Choosing operators to bound an ionization energy: 8 electrons in 6 orbitals of formaldehyde oxide with its H4–C–O2–O3 dihedral at 0°

Formaldehyde oxide (CH₂O₂, SMILES C=[O+][O-], with its heavy atoms numbered from the left), with its H4–C–O2–O3 dihedral at 0°. Bond lengths in Å: C–O2 1.25; C–H5 1.08. We keep 8 electrons in 6 atom-centred combinations of RHF/6-31G orbitals, and freeze the other 16. They are 1 = sp(C→H5), 2 = s(H5), 3 = p(C), 4 = p(O2), 5 = p(O3), 6 = p′(O3).

Let a_p and b_p remove an up and a down electron from orbital p, and E_pq = a_p†a_q + b_p†b_q. Then H = Σ h_pq E_pq + ½ Σ (pq|rs) (E_pq E_rs − δ_qr E_ps) is defined by these rounded integrals, with h_pq = h_qp and (pq|rs) = (qp|rs) = (rs|pq). Any others are set to zero. That can drop small repulsion integrals. With that and the rounding, this H is only a model of the active space. Energies are in millihartree.
h11 = −2871, h22 = −2203, h33 = −2703, h44 = −3273, h55 = −3526, h66 = −3526, h12 = −415, h15 = 14, h25 = 5, h34 = −119, h36 = −18, h46 = −96
(11|11) = 822, (11|22) = 503, (11|33) = 621, (11|44) = 347, (11|55) = 217, (11|66) = 212, (22|22) = 822, (22|33) = 379, (22|44) = 250, (22|55) = 162, (22|66) = 161, (33|33) = 621, (33|44) = 358, (33|55) = 227, (33|66) = 223, (44|44) = 848, (44|55) = 358, (44|66) = 363, (55|55) = 780, (55|66) = 705, (66|66) = 788
(12|12) = 14, (13|13) = 73, (23|23) = 4, (34|34) = 4, (46|46) = 3, (56|56) = 39
(11|12) = 5, (11|15) = 10, (11|34) = −9, (11|36) = 5, (11|46) = −4, (22|12) = 26, (22|15) = 5, (22|34) = −3, (22|46) = −2, (33|12) = −9, (33|15) = 5, (33|34) = −4, (33|36) = 5, (33|46) = −3, (44|12) = −8, (44|34) = −17, (44|36) = 4, (44|46) = −13, (55|12) = −6, (55|25) = −5, (55|34) = −3, (55|36) = 4, (55|46) = −4, (66|12) = −5, (66|25) = −5, (66|34) = −3, (66|36) = 4, (66|46) = −5
(13|14) = −4, (13|23) = 4, (13|35) = −2

Let E₁ be the lowest energy of this finite-basis H for 8 electrons with total spin 0 (sector 1), and E₂ that for 7 electrons with total spin 1/2 (sector 2), in the same orbitals. To bound E₂ − E₁ we need both energies from both sides. ⟨H⟩ is linear in the moments γ_pq = ⟨E_pq⟩ and Γ(pq|rs) = ⟨E_pq E_rs⟩ − δ_qr γ_ps, the spin-free one- and two-electron reduced density matrices (RDMs). As H is real, we can take the state to be real, with γ_pq = γ_qp and Γ(pq|rs) = Γ(rs|pq) = Γ(qp|sr). Minimizing ⟨H⟩ over all values of the moments that meet a chosen set of necessary conditions is a semidefinite program, and gives a lower bound (the variational 2-RDM method, or bootstrap).

Our operators are the excitations E_pq, the triplet excitations M_pq = √6 b_p†a_q, the singlet pairs S_pq = b_q a_p + b_p a_q, the triplet pairs T_pq = √6 a_q a_p, the hole pairs S† and T†, and c_p = √2 a_p and c†. The square roots only clear fractions. Averaging a state over all directions of its spin leaves γ and Γ unchanged, so we always do so, for trial states too. Then γ and Γ determine the averages of our operators' products. Normal ordering gives
⟨E_pq†E_rs⟩ = δ_pr γ_qs + Γ(qp|rs)
⟨M_pq†M_rs⟩ = 3δ_pr γ_qs − Γ(qp|rs) − 2Γ(qs|rp)
⟨S_pq†S_rs⟩ = Γ(pr|qs) + Γ(ps|qr)
⟨T_pq†T_rs⟩ = Γ(pr|qs) − Γ(ps|qr)
For holes, add 2δ_pq w_rs + 2δ_rs w_pq − δ_ps w_rq − δ_rq w_ps to each Γ(pq|rs), where w = δ − γ.

The N-representability conditions that we impose are:
- Sum rules, two for the number of electrons and one for the total spin: in sector 1, Σ γ_pp = 8, Σ_r Γ(pq|rr) = 7γ_pq and Σ_r Γ(pr|rq) = −2γ_pq, and in sector 2, Σ γ_pp = 7, Σ_r Γ(pq|rr) = 6γ_pq and Σ Γ(pq|qp) = −12.
- Box bounds: 0 ≤ γ_pp ≤ 2, 0 ≤ Γ(pp|qq) ≤ 4, and any other γ is within ±1 and Γ within ±2.
- ⟨A†A⟩ ≥ 0 for each single operator A above.
- The square O†O has ⟨O†O⟩ ≥ 0 for every real combination O of the operators in a chosen basis, so that their moment matrix ⟨A†B⟩ is positive semidefinite. It has a block for each type of operator, and the constant 1 counts as type E. Complete blocks give the P (S, T), Q (S†, T†) and G (E, M) conditions.

This H is small enough to diagonalize, so we do that first. To make a trial state for each sector, we take the main kets of its exact lowest state, and optimize and round their amplitudes. Each trial state, which we don't normalize, gives an upper bound. In its kets, pq creates the singlet pair a_p†b_q† + a_q†b_p†, pp creates a_p†b_p†, and a lone p creates a_p†.
ψ₁ = 100|12 34 55 66⟩ + 97|11 34 55 66⟩ + 94|11 44 55 66⟩ + 86|12 44 55 66⟩ + 67|22 34 55 66⟩ − 63|12 36 44 55⟩ − 58|11 36 44 55⟩ + 55|22 44 55 66⟩ − 44|22 36 44 55⟩ + 36|12 33 55 66⟩ + 34|11 33 55 66⟩ + 27|22 33 55 66⟩ + 26|12 33 46 55⟩ + 23|11 33 46 55⟩ + 20|22 33 46 55⟩ + 6|11 25 44 66⟩ + 6|11 33 44 55⟩ + 6|12 33 44 55⟩ + 6|13 24 55 66⟩ − 6|33 44 55 66⟩ + 5|11 25 34 66⟩ − 5|13 26 44 55⟩ + 5|22 33 44 55⟩ − 4|15 22 34 66⟩ − 4|15 22 44 66⟩ − 2|11 25 36 44⟩ + |15 22 36 44⟩
Its energy is U₁ ≈ −15597.334, and its correlation energy, counted from the determinant of its most occupied natural orbitals, is 60. The orbitals hold 1.15, 0.85, 0.86, 1.38, 2.00 and 1.76 electrons.

ψ₂ = 100|11 44 55 6⟩ + 87|12 44 55 6⟩ + 52|11 34 55 6⟩ + 52|22 44 55 6⟩ + 51|12 34 55 6⟩ − 44|11 55 66 4⟩ − 37|12 55 66 4⟩ + 32|22 34 55 6⟩ − 21|22 55 66 4⟩ − 20|11 55 66 3⟩ − 18|12 55 66 3⟩ + 14|11 33 55 6⟩ − 14|11 44 55 3⟩ + 14|12 33 55 6⟩ − 13|11 46 55 3⟩ − 13|12 44 55 3⟩ − 12|12 46 55 3⟩ − 11|22 55 66 3⟩ + 10|22 33 55 6⟩ − 9|22 44 55 3⟩ − 8|22 46 55 3⟩ − 7|33 44 55 6⟩ + 4|33 55 66 4⟩ + 3|11 33 55 4⟩ + 3|12 33 55 4⟩ + 3|13 24 55 6⟩ + 2|11 25 44 6⟩ + |11 25 34 6⟩
Its energy is U₂ ≈ −15220.041, and its correlation energy, counted from the determinant of its most occupied natural orbitals, is 34. The orbitals hold 1.23, 0.76, 0.45, 1.46, 2.00 and 1.10 electrons. We also solve each sector with complete blocks beforehand, and use those bounds and the exact energies to decide when to stop.

Each sector's gap is its U minus its lower bound, a gain is a rise of that bound, and the window on E₂ − E₁ is the sum of the two gaps. We use one basis for both sectors. We start from 61 operators, and add 5 by a quick search in sector 1 that, after each solve, takes the candidate with the highest estimated gain per operator. That gives this basis:
Complete blocks: c, c†
Block E: 1, E11, E12, E21, E22, E33, E34, E43, E44, E51, E52, E55, E56, E63, E65, E66
Block M: M11, M12, M21, M22, M33, M34, M43, M44, M55, M56, M65, M66
Block S: S11, S12, S15, S22, S33, S34, S44, S55, S56, S66
Block S†: S11†, S12†, S22†, S33†, S34†, S44†, S46†, S55†, S56†, S66†
Block T: T12, T34, T56
Block T†: T12†, T34†, T56†
The bounds are then −15632.8 and −15344.4.

At each step we look for single operators or groups of up to three that would rule out either sector's minimizer, and shortlist them by cheap estimates that use the trial states. We try each candidate by solving both sectors again, and keep the one that narrows the window most per operator. Those that we show or work through are picked afterwards: the winner, the best for each sector alone, and a sample that favours the better ones. We give each with the lowest eigenvalue that its block would have at each sector's minimizer. It can gain only where that is negative. Choices are made before rounding, and ties or very near ties are broken arbitrarily. Gains, losses and computed bounds follow from the rounded gaps, so a very small gain or loss shows as zero. Moments, matrix entries, weights and other diagnostics are each rounded from unrounded values, so they can disagree in the last digits, or show as zero when small. Numbers are computed in floating point unless they are called proved. Proved bounds are rounded outwards, and their differences come from the printed numbers. By the minimizer we mean the optimal moments, taken near their analytic centre if they aren't unique.

The dual solution is a certificate: it writes ⟨H⟩ as the bound plus nonnegative terms, such as weighted squares. A term's slack is its value in ψ, so the slacks add up to the gap and show where the bound, or ψ, falls short. In a tight certificate, an operator's square can therefore have a large weight only if the operator nearly annihilates ψ. A certificate's split into squares isn't unique, so squares that we quote in different places can come from different splits.

Step 1. The gaps are 35.5 and 124.4. We try 23 candidates, and show 9.
Sector 1. The off-diagonal moments that lower the minimizer's energy most, relative to ψ₁, are Γ(11|46) = 2 (0.43 in ψ₁; coefficient −8 in ⟨H⟩, counting every term with this moment), Γ(46|55) = 2 (0.76 in ψ₁; coefficient −8 in ⟨H⟩), γ46 = 0.42 (0.38 in ψ₁; coefficient −192 in ⟨H⟩) and Γ(13|35) = 2 (0.01 in ψ₁; coefficient −4 in ⟨H⟩).
Sector 2. Slack in each block or other part of the certificate, leaving out any that rounds to zero: box bounds 18, E 33, M 8, S 3, S† 18, c 27, c† 17.
Sector 2. Terms with most slack, taking at most one from each block: the square of c3 − 0.89 c4 + 0.71 c6 with weight 57 has 25; the square of E11 + 0.76 E33 + 0.74 E22 − 2.71 + … with weight 338 has 20; the square of c4† + 0.67 c6† + 0.41 c3† with weight 134 has 16.
Sector 2. Off the diagonal, the energy is lowered most by γ46 = 0.67 (0.35 in ψ₂; coefficient −192 in ⟨H⟩), Γ(13|31) = −0.54 (−0.28 in ψ₂; coefficient 73 in ⟨H⟩), Γ(11|46) = 2 (0.43 in ψ₂; coefficient −8 in ⟨H⟩) and Γ(44|46) = 0.67 (0.26 in ψ₂; coefficient −26 in ⟨H⟩).
The minimizer in sector 1 has Γ(13|35) = 2 (0.01 in ψ₁; coefficient −4 in ⟨H⟩), γ33 = 0.91, Γ(13|31) = −0.63 and Γ(35|53) = −0.90. For O = E53 − 0.9 E13,
⟨O†O⟩ = [γ33 + Γ(35|53)] + 0.81[γ33 + Γ(13|31)] − 1.8Γ(13|35) = 0.01 + 0.23 − 3.60 = −3.36, against 0.25 in ψ₁.
add | eigenvalue in sector 1 | in sector 2 | gain in sector 1 | in sector 2
E13, E53 | −1.9 | −1.9 | 7.8 | 7.4
E46 | −2.7 | −3.1 | 12.6 | 25.0
M46 | −2.3 | −2.6 | 3.6 | 0.4
M51 | −3.7 | −3.3 | 7.9 | 8.2
S46 | −0.64 | −1.5 | 1.5 | 41.2
S13†, S35† | −1.8 | −1.8 | 7.7 | 7.2
S16† | −0.87 | −0.00020 | 0.0 | 0.0
T15† | −0.018 | −0.11 | 0.1 | 1.7
T46† | −0.38 | −0.010 | 0.7 | 0.0
We keep S46, which takes a singlet pair from p(O2) and p′(O3). The new certificate in sector 2 has S46 in the square of S44 − 0.93 S46 − 0.75 S34 − 0.57 S33 + …, with weight 24.

Step 2. The gaps are 34.0 and 83.2. We try 26 candidates, and show 7.
Sector 1. Slack by part: box bounds 18.2, single operators 0.3, E 6.4, M 3.3, S 2.3, S† 1.9, T† 0.1, c† 1.5.
Sector 2. Terms with most slack: the square of M44 + 0.61 M33 − 0.45 M11 + 0.3 M66 + … with weight 25 has 14; the square of E11 + 0.77 E22 + 0.71 E33 − 2.85 + … with weight 238 has 13.
The minimizer in sector 2 has Γ(22|46) = −2 (0.26 in ψ₂; coefficient −4 in ⟨H⟩), Γ(46|55) = 2 (0.70 in ψ₂; coefficient −8 in ⟨H⟩), γ22 = 0.77, γ44 = 1.42, γ55 = 1.67, Γ(22|22) = 0.20, Γ(22|55) = 1.26, Γ(46|64) = −0.62 and Γ(55|55) = 1.34. For O = E64 + 0.9 E22 − 0.6 E55,
⟨O†O⟩ = [γ44 + Γ(46|64)] + 0.81[γ22 + Γ(22|22)] + 0.36[γ55 + Γ(55|55)] + 1.8Γ(22|46) − 1.2Γ(46|55) − 1.08Γ(22|55) = 0.80 + 0.79 + 1.08 − 3.60 − 2.40 − 1.36 = −4.69, against 1.0 in ψ₂.
add | eigenvalue 1 | eigenvalue 2 | gain 1 | gain 2
E46 | −2.7 | −2.6 | 11.4 | 10.9
E64 | −2.9 | −2.7 | 10.1 | 14.3
M45 | −2.3 | −2.2 | 0.7 | 0.2
M51 | −3.7 | −3.2 | 7.8 | 8.7
M64 | −2.6 | −2.5 | 1.6 | 14.7
S24†, S26† | −2.6 | −2.2 | 0.5 | 0.4
S45† | −1.2 | −1.5 | 0.0 | 0.0
We keep E64, which moves an electron from p(O2) to p′(O3). The new certificate in sector 2 has E64 in the square of E44 + 0.91 E64 − 0.79 E66 − 1.33 + …, with weight 10, and its cross terms with E64 supply −40 of the coefficient −192 of γ46 in ⟨H⟩.

Step 3. The gaps are 23.89 and 68.9. We try 24 candidates, and show 7.
The minimizer in sector 2 has Γ(13|35) = 2 (0.00 in ψ₂; coefficient −4 in ⟨H⟩), γ11 = 1.21, γ33 = 0.59, Γ(11|55) = 2.00, Γ(15|33) = −0.27, Γ(15|51) = −1.01 and Γ(33|33) = 0.06. For O = M51 + 0.9 M33,
⟨O†O⟩ = [3γ11 − 2Γ(11|55) − Γ(15|51)] + 0.81[3γ33 − 3Γ(33|33)] − 1.8[2Γ(13|35) + Γ(15|33)] = 0.64 + 1.29 − 6.71 = −4.78, against 1.0 in ψ₂.
add | eigenvalue 1 | eigenvalue 2 | gain 1 | gain 2
E13, E53 | −1.9 | −1.9 | 7.76 | 7.8
E46 | −0.16 | −0.31 | 2.50 | 24.4
M51 | −3.7 | −3.2 | 7.83 | 9.2
T25 | −0.0075 | −0.083 | 0.19 | 3.6
T13†, T35† | −1.2 | −0.42 | 6.64 | 1.1
T15† | −0.029 | −0.11 | 0.19 | 1.7
T46† | −0.022 | −0.28 | 0.04 | 4.6
We keep E46, which moves an electron from p′(O3) to p(O2).

Step 4. The gaps are 21.39 and 44.5. We try 27 candidates, and show 9.
Sector 1. Terms with most slack: 4.0(2 − Γ(13|35)) has 8; the square of M11 + 0.69 M21 − 0.55 M12 − 0.45 M33 + … with weight 94 has 2.6.
Sector 1. Off the diagonal, the energy is lowered most by Γ(13|35) = 2 (0.01 in ψ₁; coefficient −4 in ⟨H⟩), Γ(13|31) = −0.61 (−0.53 in ψ₁; coefficient 73 in ⟨H⟩) and γ46 = 0.404 (0.380 in ψ₁; coefficient −192 in ⟨H⟩).
The minimizer in sector 2 has Γ(13|35) = 2 (0.00 in ψ₂; coefficient −4 in ⟨H⟩), γ11 = 1.21, γ33 = 0.53, Γ(11|55) = 2.20, Γ(15|33) = −0.17, Γ(15|51) = −1.11 and Γ(33|33) = 0.02. For O = M51 + 0.9 M33,
⟨O†O⟩ = [3γ11 − 2Γ(11|55) − Γ(15|51)] + 0.81[3γ33 − 3Γ(33|33)] − 1.8[2Γ(13|35) + Γ(15|33)] = 0.34 + 1.24 − 6.89 = −5.31, against 1.0 in ψ₂.
add | eigenvalue 1 | eigenvalue 2 | gain 1 | gain 2
E15 | −0.010 | −0.10 | 1.22 | 5.8
E16 | −0.60 | 0 | 0.00 | 0.0
M13, M53 | −1.3 | −1.2 | 6.76 | 4.9
M51 | −3.7 | −3.3 | 7.87 | 8.7
M63 | −0.71 | −0.49 | 1.67 | 4.7
M64 | −0.60 | −1.0 | 2.96 | 11.2
S15† | −0.84 | −1.2 | 0.86 | 5.7
T25 | −0.0031 | −0.11 | 0.04 | 4.4
T25† | −0.014 | 0.023 | 0.06 | 0.0
We keep M51, which moves an electron from sp(C→H5) to p(O3) and flips its spin. Since M51 puts an electron into the nearly full p(O3), it nearly annihilates ψ₂, and its square averages to only 0.0006 there. The new certificate in sector 2 has M51 in the square of M11 + 0.8 M21 − 0.5 M12 − 0.25 M51 − 0.17 M33 + …, with weight 24, and its cross terms with M51 supply all of the coefficient −4 of Γ(13|35) in ⟨H⟩.

Step 5. The gaps are 13.52 and 35.8. We try 26 candidates, and show 10.
The minimizer in sector 2 has γ66 = 1.27 (1.10 in ψ₂) and Γ(34|46) = 0.42 (0.26 in ψ₂; coefficient 0 in ⟨H⟩). For A = T46† and B = T34†,
⟨A†A⟩ = 6 − 3γ44 − 3γ66 + Γ(44|66) − Γ(46|64) = 0.12
⟨A†B⟩ = 3γ36 + Γ(34|46) − Γ(36|44) = 0.48, ⟨B†B⟩ = 6 − 3γ33 − 3γ44 + Γ(33|44) − Γ(34|43) = 0.37
So O = A − 0.8B has ⟨O†O⟩ = −0.41, against 0.079 in ψ₂.
add | eigenvalue 1 | eigenvalue 2 | gain 1 | gain 2
E15 | −0.010 | −0.10 | 1.16 | 5.8
E36 | −0.31 | −0.058 | 4.14 | 0.5
M15 | −0.0070 | −0.10 | 0.06 | 5.2
M31, M41, M54 | −1.2 | −1.7 | 0.07 | 0.1
M63 | −0.71 | −0.44 | 1.72 | 4.4
M64 | −0.61 | −1.0 | 2.93 | 10.9
S13, S23 | −0.019 | −0.016 | 0.18 | 0.3
T15 | −0.0042 | −0.11 | 0.10 | 5.3
T25 | −0.0051 | −0.11 | 0.17 | 5.3
T46† | −0.012 | −0.25 | 0.05 | 5.1
We keep M64, which moves an electron from p(O2) to p′(O3) and flips its spin.

Step 6. The gaps are 10.59 and 24.90. We try 25 candidates, and show 8.
Sector 2. Slack by part: single operators 0.1, E 10.1, M 8.0, S 2.4, S† 2.0, T 0.1, c 2.2.
Sector 2. Terms with most slack: the square of M44 − 0.73 M11 + 0.41 M33 + 0.4 M64 + … with weight 26 has 5; the square of E11 + 0.77 E22 + 0.73 E33 − 2.67 + … with weight 511 has 3.5; the square of c2 − 0.79 c1 − 0.14 c5 with weight 35 has 2.2.
The minimizer in sector 2 has γ36 = −0.11 (0.02 in ψ₂; coefficient −36 in ⟨H⟩) and γ44 = 1.40 (1.46 in ψ₂). For A = M33, B = M34 and C = M36,
⟨A†A⟩ = 3γ33 − 3Γ(33|33) = 1.44
⟨A†B⟩ = 3γ34 − 3Γ(33|34) = 1.89, ⟨B†B⟩ = 3γ44 − 2Γ(33|44) − Γ(34|43) = 2.86
⟨A†C⟩ = 3γ36 − 3Γ(33|36) = −0.32, ⟨B†C⟩ = 3γ46 − 2Γ(33|46) − Γ(34|63) = 0.94, ⟨C†C⟩ = 3γ66 − 2Γ(33|66) − Γ(36|63) = 2.90
So O = A − 0.7B + 0.3C has ⟨O†O⟩ = −0.13, against 0.069 in ψ₂.
add | eigenvalue 1 | eigenvalue 2 | gain 1 | gain 2
E36 | −0.066 | −0.12 | 1.67 | 1.99
M36 | −0.46 | −0.23 | 0.35 | 1.89
M41 | −0.20 | 0 | 0.00 | 0.00
S15† | −1.1 | −0.93 | 0.98 | 3.82
T15 | −0.0063 | −0.11 | 0.14 | 5.05
T25 | −0.0071 | −0.10 | 0.20 | 5.03
T36 | 0.014 | −0.054 | 0.00 | 0.26
T45† | −0.0069 | −0.12 | 0.10 | 0.52
We keep T25, which takes a triplet pair from s(H5) and p(O3).

Step 7. The gaps are 10.39 and 19.87. We try 28 candidates, and show 8.
Sector 2. Off the diagonal, the energy is lowered most by γ46 = 0.41 (0.35 in ψ₂; coefficient −192 in ⟨H⟩), Γ(13|31) = −0.39 (−0.28 in ψ₂; coefficient 73 in ⟨H⟩), Γ(13|13) = −0.063 (−0.030 in ψ₂; coefficient 73 in ⟨H⟩) and Γ(11|36) = −0.21 (0.03 in ψ₂; coefficient 10 in ⟨H⟩).
The minimizer in sector 1 has Γ(11|25) = 0.12 (0.08 in ψ₁; coefficient 0 in ⟨H⟩) and Γ(12|51) = −0.10 (−0.07 in ψ₁; coefficient 0 in ⟨H⟩). For A = T12† and B = T15†,
⟨A†A⟩ = 6 − 3γ11 − 3γ22 + Γ(11|22) − Γ(12|21) = 0.01
⟨A†B⟩ = −3γ25 + Γ(11|25) − Γ(12|51) = 0.041, ⟨B†B⟩ = 6 − 3γ11 − 3γ55 + Γ(11|55) − Γ(15|51) = 0.01
So O = A − B has ⟨O†O⟩ = −0.062, against 0.0046 in ψ₁.
add | eigenvalue 1 | eigenvalue 2 | gain 1 | gain 2
E25 | −0.0073 | −0.0073 | 1.09 | 0.19
E36 | −0.064 | −0.14 | 1.74 | 2.27
E41, E54 | −0.21 | −0.25 | 0.08 | 0.10
M36 | −0.46 | −0.20 | 0.34 | 1.82
M63 | −0.77 | −0.33 | 1.09 | 1.97
S36† | −0.079 | −0.14 | 0.86 | 2.76
S45† | −0.0053 | −0.013 | 0.05 | 0.02
T15† | −0.035 | 0 | 0.24 | 0.00
We keep E36, which moves an electron from p′(O3) to p(C).

Step 8. The gaps are 8.65 and 17.60. We try 26 candidates, and show 8.
Sector 1. Slack by part: single operators 0.1, E 2.6, M 3.0, S 1.2, S† 1.4, T 0.4.
Sector 1. Terms with most slack: the square of M11 + 0.74 M21 − 0.55 M12 − 0.33 M33 + … with weight 88 has 2.2; the square of E11 + 0.56 E22 − 0.54 E44 − 0.83 + … with weight 227 has 1.2; the square of S11† + 0.73 S12† − 0.12 S34† + 0.11 S46† + … with weight 82 has 1.0.
The minimizer in sector 1 has Γ(13|53) = 0.26 (0.00 in ψ₁; coefficient −4 in ⟨H⟩) and Γ(13|54) = 0.44 (0.00 in ψ₁; coefficient 0 in ⟨H⟩). For A = S15†, B = S33† and C = S34†,
⟨A†A⟩ = 2 − γ11 − γ55 + Γ(11|55) + Γ(15|51) = 0.00
⟨A†B⟩ = 2Γ(13|53) = 0.52, ⟨B†B⟩ = 4 − 4γ33 + 2Γ(33|33) = 0.85
⟨A†C⟩ = Γ(13|54) + Γ(14|53) = 0.87, ⟨B†C⟩ = −2γ34 + 2Γ(33|34) = −0.93, ⟨C†C⟩ = 2 − γ33 − γ44 + Γ(33|44) + Γ(34|43) = 1.02
So O = A − 0.7B − 0.7C has ⟨O†O⟩ = −1.9, against 0.01 in ψ₁.
add | eigenvalue 1 | eigenvalue 2 | gain 1 | gain 2
E15 | −0.0065 | −0.044 | 0.70 | 1.33
E41, E54 | −0.20 | −0.32 | 0.09 | 0.12
M36 | −0.40 | −0.088 | 0.16 | 0.85
M41 | −0.28 | −0.075 | 0.00 | 0.00
S15† | −1.2 | −1.2 | 0.90 | 0.70
T16† | −0.0053 | −0.031 | 0.16 | 0.12
T36† | −0.0020 | 0 | 0.02 | 0.00
T46† | −0.0077 | −0.011 | 0.05 | 0.02
We keep E15, which moves an electron from p(O3) to sp(C→H5).

Step 9. The gaps are 7.95 and 16.27. We try 27 candidates, and show 6.
Sector 1. Off the diagonal, the energy is lowered most by Γ(13|31) = −0.60 (−0.53 in ψ₁; coefficient 73 in ⟨H⟩), Γ(13|13) = −0.042 (−0.009 in ψ₁; coefficient 73 in ⟨H⟩) and Γ(13|53) = 0.27 (0.00 in ψ₁; coefficient −4 in ⟨H⟩).
The minimizer in sector 2 has γ66 = 1.150 (1.10 in ψ₂), γ36 = −0.042 (0.02 in ψ₂; coefficient −36 in ⟨H⟩), γ33 = 0.49, Γ(33|66) = 0.54, Γ(36|63) = −0.39, Γ(36|66) = 0.074 and Γ(66|66) = 0.313. For O = S66† − 0.4 S36†,
⟨O†O⟩ = [4 − 4γ66 + 2Γ(66|66)] + 0.16[2 − γ33 − γ66 + Γ(33|66) + Γ(36|63)] − 0.8[2Γ(36|66) − 2γ36] = 0.026 + 0.082 − 0.186 = −0.078, against 0.013 in ψ₂.
add | eigenvalue 1 | eigenvalue 2 | gain 1 | gain 2
E25 | −0.041 | −0.032 | 0.58 | 0.41
M41, M54 | −0.72 | −1.3 | 0.10 | 0.18
S15† | −1.3 | −1.4 | 0.88 | 0.48
S36† | −0.080 | −0.092 | 0.56 | 1.77
T46 | 0.0005 | −0.040 | 0.00 | 0.31
T36† | −0.0012 | 0 | 0.00 | 0.00
We keep S36†, which puts a singlet pair into p(C) and p′(O3). To see why S44† and S36† go together, note that S44†|12 55 66 3⟩ = −2 S36†|12 44 55 6⟩. These kets have amplitudes −18 and 87 in ψ₂, so they cancel in S44† − 0.41 S36†. Its square averages to 0.045 in ψ₂, against 0.13 for S44† alone. The new certificate in sector 2 has S36† in the square of S44† + 0.23 S46† − 0.18 S36† + 0.07 S34† + …, with weight 110, and its cross terms with S36† supply −3.0 of the coefficient −6 of Γ(33|46) in ⟨H⟩.

Step 10. The gaps are 7.39 and 14.50. We try 28 candidates, and show 9.
The minimizer in sector 1 has Γ(13|53) = 0.26 (0.00 in ψ₁; coefficient −4 in ⟨H⟩) and Γ(13|54) = 0.45 (0.00 in ψ₁; coefficient 0 in ⟨H⟩). For A = S15†, B = S33† and C = S34†,
⟨A†A⟩ = 2 − γ11 − γ55 + Γ(11|55) + Γ(15|51) = 0.00
⟨A†B⟩ = 2Γ(13|53) = 0.51, ⟨B†B⟩ = 4 − 4γ33 + 2Γ(33|33) = 0.85
⟨A†C⟩ = Γ(13|54) + Γ(14|53) = 0.89, ⟨B†C⟩ = −2γ34 + 2Γ(33|34) = −0.93, ⟨C†C⟩ = 2 − γ33 − γ44 + Γ(33|44) + Γ(34|43) = 1.02
So O = A − 0.7B − 0.7C has ⟨O†O⟩ = −2.0, against 0.01 in ψ₁.
add | eigenvalue 1 | eigenvalue 2 | gain 1 | gain 2
M15 | −0.012 | −0.079 | 0.06 | 0.23
M31, M41, M53 | −1.6 | −1.2 | 0.67 | 0.00
M46 | −0.026 | −0.68 | 0.10 | 0.87
M63 | −0.75 | −0.10 | 0.09 | 0.02
S15† | −1.3 | −1.5 | 0.77 | 0.53
S16† | −0.00057 | −0.000019 | 0.01 | 0.00
T15 | 0.0008 | −0.016 | 0.00 | 0.37
T46 | 0.0012 | −0.018 | 0.00 | 0.07
T45† | −0.0061 | −0.062 | 0.14 | 0.09
We keep S15†, which puts a singlet pair into sp(C→H5) and p(O3). Note that S15†|15 22 34 66⟩ = −S11†|22 34 55 66⟩. These kets have amplitudes −4 and 67 in ψ₁, so they cancel in S15† − 0.06 S11†. Its square averages to 0.00037 in ψ₁, against 0.0016 for S15† alone. The new certificate in sector 1 has S15† in the square of S15† − 0.06 S11† − 0.05 S55† + 0.03 S12† + …, with weight 67.

Step 11. The gaps are 6.62 and 13.97. We try 29 candidates, and show 5.
The minimizer in sector 2 has Γ(14|62) = 0.09 (−0.17 in ψ₂; coefficient 0 in ⟨H⟩) and Γ(24|62) = 0.11 (−0.13 in ψ₂; coefficient 0 in ⟨H⟩). For A = M12, B = M22 and C = M46,
⟨A†A⟩ = 3γ22 − 2Γ(11|22) − Γ(12|21) = 0.64
⟨A†B⟩ = −3Γ(12|22) = −1.01, ⟨B†B⟩ = 3γ22 − 3Γ(22|22) = 1.66
⟨A†C⟩ = −Γ(12|64) − 2Γ(14|62) = −0.55, ⟨B†C⟩ = −Γ(22|46) − 2Γ(24|62) = −0.52, ⟨C†C⟩ = 3γ66 − 2Γ(44|66) − Γ(46|64) = 0.88
So O = A + 0.7B + 0.7C has ⟨O†O⟩ = −0.81, against 0.45 in ψ₂.
add | eigenvalue 1 | eigenvalue 2 | gain 1 | gain 2
E25 | −0.037 | −0.039 | 0.28 | 0.26
M46 | −0.036 | −0.70 | 0.10 | 0.89
T15 | 0.0002 | −0.014 | 0.00 | 0.41
T15† | −0.0026 | 0 | 0.01 | 0.00
T16† | −0.0053 | −0.0030 | 0.16 | 0.01
We keep M46, which moves an electron from p′(O3) to p(O2) and flips its spin.

Step 12. The gaps are 6.52 and 13.08. We try 28 candidates, and show 8.
Sector 2. Terms with most slack: the square of E11 + 0.77 E22 + 0.71 E33 − 2.46 + … with weight 404 has 3.3; the square of M44 − 0.82 M43 − 0.52 M11 + 0.34 M64 + … with weight 39 has 3.1.
The minimizer in sector 2 has Γ(11|25) = 0.10 (0.02 in ψ₂; coefficient 0 in ⟨H⟩) and Γ(12|51) = −0.08 (−0.01 in ψ₂; coefficient 0 in ⟨H⟩). For A = T12, B = T25 and C = T15,
⟨A†A⟩ = Γ(11|22) − Γ(12|21) = 0.006
⟨A†B⟩ = Γ(12|25) − Γ(15|22) = 0.112, ⟨B†B⟩ = Γ(22|55) − Γ(25|52) = 2.23
⟨A†C⟩ = Γ(11|25) − Γ(12|51) = 0.180, ⟨B†C⟩ = Γ(12|55) − Γ(15|52) = 2.822, ⟨C†C⟩ = Γ(11|55) − Γ(15|51) = 3.64
So O = A + 0.4B − 0.38C has ⟨O†O⟩ = −0.017, against 0.032 in ψ₂.
add | eigenvalue 1 | eigenvalue 2 | gain 1 | gain 2
E25 | −0.030 | −0.037 | 0.23 | 0.27
M15 | −0.0085 | −0.081 | 0.08 | 0.20
M15, M25 | −0.076 | −0.30 | 0.08 | 0.20
S36 | −0.028 | −0.073 | 0.11 | 0.06
S13†, S45† | −0.0059 | −0.057 | 0.05 | 0.13
S14† | −0.00011 | −0.0012 | 0.00 | 0.01
T15 | 0.0010 | −0.014 | 0.00 | 0.39
T14† | −0.0044 | −0.00012 | 0.12 | 0.00
We keep E25, which moves an electron from p(O3) to s(H5). The operator E25 + 1.3 E15 puts an electron into the bonding combination of s(H5) and sp(C→H5), φ2 + 1.3φ1 (where φ_p is orbital p), which already holds 1.98 electrons. So its square averages to only 0.051 in ψ₂, against 1.2 for E25 alone. The new certificate in sector 2 has E25 in the square of E22 + 0.7 E11 − 0.34 E15 − 0.33 E25 − 0.75 + …, with weight 13.

Step 13. The gaps are 6.29 and 12.81. We try 27 candidates, and show 10.
The minimizer in sector 2 has Γ(22|25) = 0.025 (0.000 in ψ₂; coefficient 0 in ⟨H⟩) and Γ(12|15) = −0.020 (−0.006 in ψ₂; coefficient 0 in ⟨H⟩). For A = S22, B = S11, C = S25 and D = S15,
⟨A†A⟩ = 2Γ(22|22) = 0.4193
⟨A†B⟩ = 2Γ(12|12) = 0.7530, ⟨B†B⟩ = 2Γ(11|11) = 1.363
⟨A†C⟩ = 2Γ(22|25) = 0.049, ⟨B†C⟩ = 2Γ(12|15) = −0.041, ⟨C†C⟩ = Γ(22|55) + Γ(25|52) = 0.756
⟨A†D⟩ = 2Γ(12|52) = 0.032, ⟨B†D⟩ = 2Γ(11|15) = −0.058, ⟨C†D⟩ = Γ(12|55) + Γ(15|52) = 0.936, ⟨D†D⟩ = Γ(11|55) + Γ(15|51) = 1.22
So O = A − 0.55B − 0.4C + 0.28D has ⟨O†O⟩ = −0.011, against 0.010 in ψ₂.
add | eigenvalue 1 | eigenvalue 2 | gain 1 | gain 2
E14, E54 | 0 | −0.037 | 0.00 | 0.02
E61, E62 | −0.0014 | −0.078 | 0.00 | 0.09
M36 | −0.49 | −0.076 | 0.01 | 0.13
M63 | −0.74 | −0.10 | 0.09 | 0.11
S25 | −0.0025 | −0.025 | 0.00 | 0.13
S16† | −0.0014 | −0.000035 | 0.01 | 0.00
T15 | 0.0006 | −0.0074 | 0.00 | 0.30
T16† | −0.00083 | −0.0016 | 0.04 | 0.01
T36† | −0.0034 | 0 | 0.11 | 0.00
T46† | −0.0028 | −0.020 | 0.06 | 0.04
We keep T15, which takes a triplet pair from sp(C→H5) and p(O3). The operator T15 − 1.3 T25 takes an electron from the antibonding combination of sp(C→H5) and s(H5), φ1 − 1.3φ2, which holds only 0.017 electrons. So its square averages to only 0.13 in ψ₂, against 3.7 for T15 alone. The new certificate in sector 2 has T15 in the square of T12 − 0.08 T15 + 0.05 T25, with weight 123.

Step 14. The gaps are 6.29 and 12.51. We try 26 candidates, and show 10.
Sector 1. Terms with most slack: the square of M11 + 0.73 M21 − 0.53 M12 − 0.3 M33 + … with weight 98 has 2.1; the square of S11† + 0.81 S12† − 0.24 S15† + 0.12 S22† + … with weight 78 has 0.9.
The minimizer in sector 2 has γ46 = 0.390 (0.35 in ψ₂; coefficient −192 in ⟨H⟩), Γ(16|65) = 0.09 (0.00 in ψ₂; coefficient 0 in ⟨H⟩), γ44 = 1.425 (1.459 in ψ₂), γ66 = 1.122, Γ(16|45) = −0.05, Γ(16|61) = −0.70, Γ(45|54) = −1.420, Γ(45|56) = −0.360 and Γ(56|65) = −1.102. For O = E54 − 0.9 E56 + 0.3 E16,
⟨O†O⟩ = [γ44 + Γ(45|54)] + 0.81[γ66 + Γ(56|65)] + 0.09[γ66 + Γ(16|61)] − 1.8[γ46 + Γ(45|56)] + 0.6Γ(16|45) − 0.54Γ(16|65) = 0.005 + 0.016 + 0.038 − 0.054 − 0.030 − 0.049 = −0.074, against 0.036 in ψ₂.
add | eigenvalue 1 | eigenvalue 2 | gain 1 | gain 2
E16, E54 | 0 | −0.037 | 0.00 | 0.01
M15, M25, M36 | −0.50 | −0.20 | 0.05 | 0.26
M31, M32, M62 | −0.23 | 0 | 0.00 | 0.00
M36 | −0.49 | −0.10 | 0.01 | 0.17
M63 | −0.74 | −0.10 | 0.09 | 0.13
S36 | −0.036 | −0.072 | 0.09 | 0.05
S14† | −0.0012 | −0.012 | 0.01 | 0.02
T14†, T23†, T45† | −0.032 | −0.089 | 0.24 | 0.08
T35† | −0.15 | −0.0093 | 0.00 | 0.00
T36† | −0.0034 | 0 | 0.11 | 0.00
We keep M63, which moves an electron from p(C) to p′(O3) and flips its spin. The operator M63 − 0.5 M64 takes an electron from the antibonding combination of p(C) and p(O2), φ3 − 0.5φ4, which holds only 0.06 electrons. So its square averages to only 0.13 in ψ₂, against 0.76 for M63 alone. The new certificate in sector 2 has M63 in the square of M63 + 0.84 M43 − 0.61 M64 − 0.06 M66 + …, with weight 3.5, and its cross terms with M63 supply 1.3 of the coefficient 8 of Γ(36|66) in ⟨H⟩.

Step 15. The gaps are 6.20 and 12.38. We try 23 candidates, and show 9.
Sector 1. Slack by part: single operators 0.3, E 1.5, M 2.6, S 0.3, S† 1.4, T† 0.1.
The minimizer in sector 1 has γ36 = −0.450 (−0.444 in ψ₁; coefficient −36 in ⟨H⟩) and Γ(14|35) = 0.041 (0.010 in ψ₁; coefficient 0 in ⟨H⟩). For A = E53, B = E56 and C = E14,
⟨A†A⟩ = γ33 + Γ(35|53) = 0.0019
⟨A†B⟩ = γ36 + Γ(35|56) = −0.0028, ⟨B†B⟩ = γ66 + Γ(56|65) = 0.004
⟨A†C⟩ = Γ(14|35) = 0.041, ⟨B†C⟩ = Γ(14|65) = 0.019, ⟨C†C⟩ = γ44 + Γ(14|41) = 0.65
So O = A + 0.6B − 0.1C has ⟨O†O⟩ = −0.0040, against 0.0044 in ψ₁.
add | eigenvalue 1 | eigenvalue 2 | gain 1 | gain 2
E14, E53 | −0.0030 | −0.0025 | 0.01 | 0.00
E54 | 0 | −0.015 | 0.00 | 0.01
M15 | −0.0076 | −0.026 | 0.02 | 0.09
M36 | −0.022 | −0.14 | 0.16 | 0.57
M52 | −0.083 | −0.080 | 0.00 | 0.05
S16† | −0.0011 | −0.013 | 0.00 | 0.01
T35† | −0.0052 | −0.0042 | 0.11 | 0.02
T36† | −0.0017 | 0 | 0.04 | 0.00
T45† | −0.0027 | −0.049 | 0.05 | 0.04
We keep M36, which moves an electron from p′(O3) to p(C) and flips its spin.

Step 16. The gaps are 6.04 and 11.81. We try 25 candidates, and show 9.
Sector 2. Slack by part: E 4.5, M 4.0, S 1.4, S† 1.2, T 0.7.
The minimizer in sector 2 has γ46 = 0.379 (0.349 in ψ₂; coefficient −192 in ⟨H⟩) and γ66 = 1.126 (1.097 in ψ₂). For A = T56† and B = T45†,
⟨A†A⟩ = 6 − 3γ55 − 3γ66 + Γ(55|66) − Γ(56|65) = 0
⟨A†B⟩ = 3γ46 + Γ(45|56) − Γ(46|55) = 0.058, ⟨B†B⟩ = 6 − 3γ44 − 3γ55 + Γ(44|55) − Γ(45|54) = 0.04
So O = A − 0.7B has ⟨O†O⟩ = −0.062, against 0.0004 in ψ₂.
add | eigenvalue 1 | eigenvalue 2 | gain 1 | gain 2
S13† | −0.0014 | −0.030 | 0.01 | 0.05
S16† | −0.0010 | −0.0047 | 0.01 | 0.01
T13†, T14†, T23† | −0.053 | −0.12 | 0.08 | 0.11
T15† | −0.0012 | 0 | 0.01 | 0.00
T16† | −0.00069 | −0.00010 | 0.03 | 0.00
T16†, T45† | −0.0041 | −0.049 | 0.19 | 0.37
T35† | −0.0041 | −0.026 | 0.16 | 0.14
T36† | −0.0013 | 0 | 0.05 | 0.00
T45† | −0.0026 | −0.043 | 0.06 | 0.37
We keep T45†, which puts a triplet pair into p(O2) and p(O3). Since T45† puts an electron into the nearly full p(O3), it nearly annihilates ψ₂, and its square averages to only 0.0001 there. The new certificate in sector 2 has T45† in the square of T56† − 0.12 T45†, with weight 122, and its cross terms with T45† supply −86 of the coefficient −192 of γ46 in ⟨H⟩.

Step 17. The gaps are 5.98 and 11.44. We try 25 candidates, and show 8.
The minimizer in sector 2 has Γ(45|56) = −0.39 (−0.35 in ψ₂; coefficient 0 in ⟨H⟩) and Γ(44|55) = 2.82 (2.92 in ψ₂). For A = S56† and B = S45†,
⟨A†A⟩ = 2 − γ55 − γ66 + Γ(55|66) + Γ(56|65) = 0
⟨A†B⟩ = −γ46 + Γ(45|56) + Γ(46|55) = −0.039, ⟨B†B⟩ = 2 − γ44 − γ55 + Γ(44|55) + Γ(45|54) = 0.03
So O = A + 0.7B has ⟨O†O⟩ = −0.040, against 0.0001 in ψ₂.
add | eigenvalue 1 | eigenvalue 2 | gain 1 | gain 2
E14, E53 | −0.0044 | −0.023 | 0.03 | 0.03
E16, E53 | −0.0029 | −0.046 | 0.01 | 0.05
M15 | −0.011 | −0.086 | 0.06 | 0.16
M53, M54 | −0.015 | −0.015 | 0.19 | 0.07
S35† | −0.0016 | −0.000077 | 0.09 | 0.00
S45† | −0.00091 | −0.028 | 0.03 | 0.95
T14† | −0.0058 | −0.050 | 0.14 | 0.14
T35† | −0.015 | −0.043 | 0.24 | 0.40
We keep S45†, which puts a singlet pair into p(O2) and p(O3).

Step 18. The gaps are 5.95 and 10.49. We try 24 candidates, and show 9.
The minimizer in sector 1 has Γ(14|35) = 0.043 (0.010 in ψ₁; coefficient 0 in ⟨H⟩) and Γ(13|31) = −0.59 (−0.53 in ψ₁; coefficient 73 in ⟨H⟩). For A = S45†, B = S13† and C = S23†,
⟨A†A⟩ = 2 − γ44 − γ55 + Γ(44|55) + Γ(45|54) = 0.00
⟨A†B⟩ = Γ(14|35) + Γ(15|34) = 0.021, ⟨B†B⟩ = 2 − γ11 − γ33 + Γ(11|33) + Γ(13|31) = 0.35
⟨A†C⟩ = Γ(24|35) + Γ(25|34) = 0.032, ⟨B†C⟩ = −γ12 + Γ(12|33) + Γ(13|32) = −0.532, ⟨C†C⟩ = 2 − γ22 − γ33 + Γ(22|33) + Γ(23|32) = 0.79
So O = A − 0.9B − 0.6C has ⟨O†O⟩ = −0.083, against 0.020 in ψ₁.
add | eigenvalue 1 | eigenvalue 2 | gain 1 | gain 2
M14, M53, M54 | −0.020 | −0.014 | 0.27 | 0.02
M15, M25 | −0.062 | −0.20 | 0.05 | 0.09
M53 | −0.0062 | 0 | 0.09 | 0.00
S25 | −0.0012 | −0.013 | 0.00 | 0.00
S36 | −0.0024 | −0.0081 | 0.05 | 0.03
S13†, S23† | −0.040 | −0.10 | 0.14 | 0.16
S14† | −0.0010 | −0.0040 | 0.01 | 0.01
T15† | −0.0014 | 0 | 0.01 | 0.00
T35† | −0.015 | −0.026 | 0.28 | 0.12
We keep T35†, which puts a triplet pair into p(C) and p(O3).

With 18 operators added, the gaps are 5.67 and 10.37. We stop here to keep the program small. Complete blocks would leave 2.380 and 7.80. This is what each of the earlier choices is now worth:
operators | loss in sector 1 if removed | in sector 2
S46 | 0.00 | 0.77
E64 | 0.62 | 5.86
E46 | 0.49 | 0.68
M51 | 7.96 | 8.04
M64 | 0.08 | 2.40
T25 | 0.00 | 0.00
E36 | 0.43 | 1.73
E15 | 0.20 | 0.93
S36† | 0.01 | 1.16
S15† | 0.44 | 0.30
M46 | 0.06 | 0.85
E25 | 0.04 | 0.16
T15 | 0.00 | 0.13
M63 | 0.28 | 0.96
M36 | 0.23 | 0.95
T45† | 0.18 | 1.22
S45† | 0.07 | 0.67

The sum-of-squares certificate for the conditions that we chose, rounded to rational numbers and verified in exact arithmetic, proves E₁ ≥ −15603.01. These are some of its main squares:
weight | operator | slack
397 | E22 + 0.56 E11 + 0.31 E33 − 2.21 + … | 0.5
258 | E11 + 0.52 E33 − 0.43 E12 − 1.94 + … | 0.6
97 | M11 + 0.75 M21 − 0.46 M12 − 0.12 M33 + … | 1.5
54 | M44 + 0.58 M64 + 0.56 M66 + 0.5 M34 + … | 0.2

The sum-of-squares certificate for the conditions that we chose, rounded to rational numbers and verified in exact arithmetic, proves E₂ ≥ −15230.41. These are some of its main squares:
weight | operator | slack
507 | E11 + 0.43 E33 + 0.39 E22 − 1.74 + … | 2.4
211 | E22 + 0.54 E12 − 0.33 E21 − 1.11 + … | 0.9
97 | M11 + 0.6 M21 − 0.49 M12 − 0.19 M33 + … | 1.1
60 | S12† + 0.81 S11† + 0.45 S22† + 0.12 S33† + … | 0.6

With the trial states, we have proved −15603.01 ≤ E₁ ≤ −15597.33 and −15230.41 ≤ E₂ ≤ −15220.04, and so 366.92 ≤ E₂ − E₁ ≤ 382.97. In particular, sector 1 is the lower. This holds for this rounded H, and is not a bound for the real molecule. Our earlier diagonalization gave E₂ − E₁ ≈ 376.64.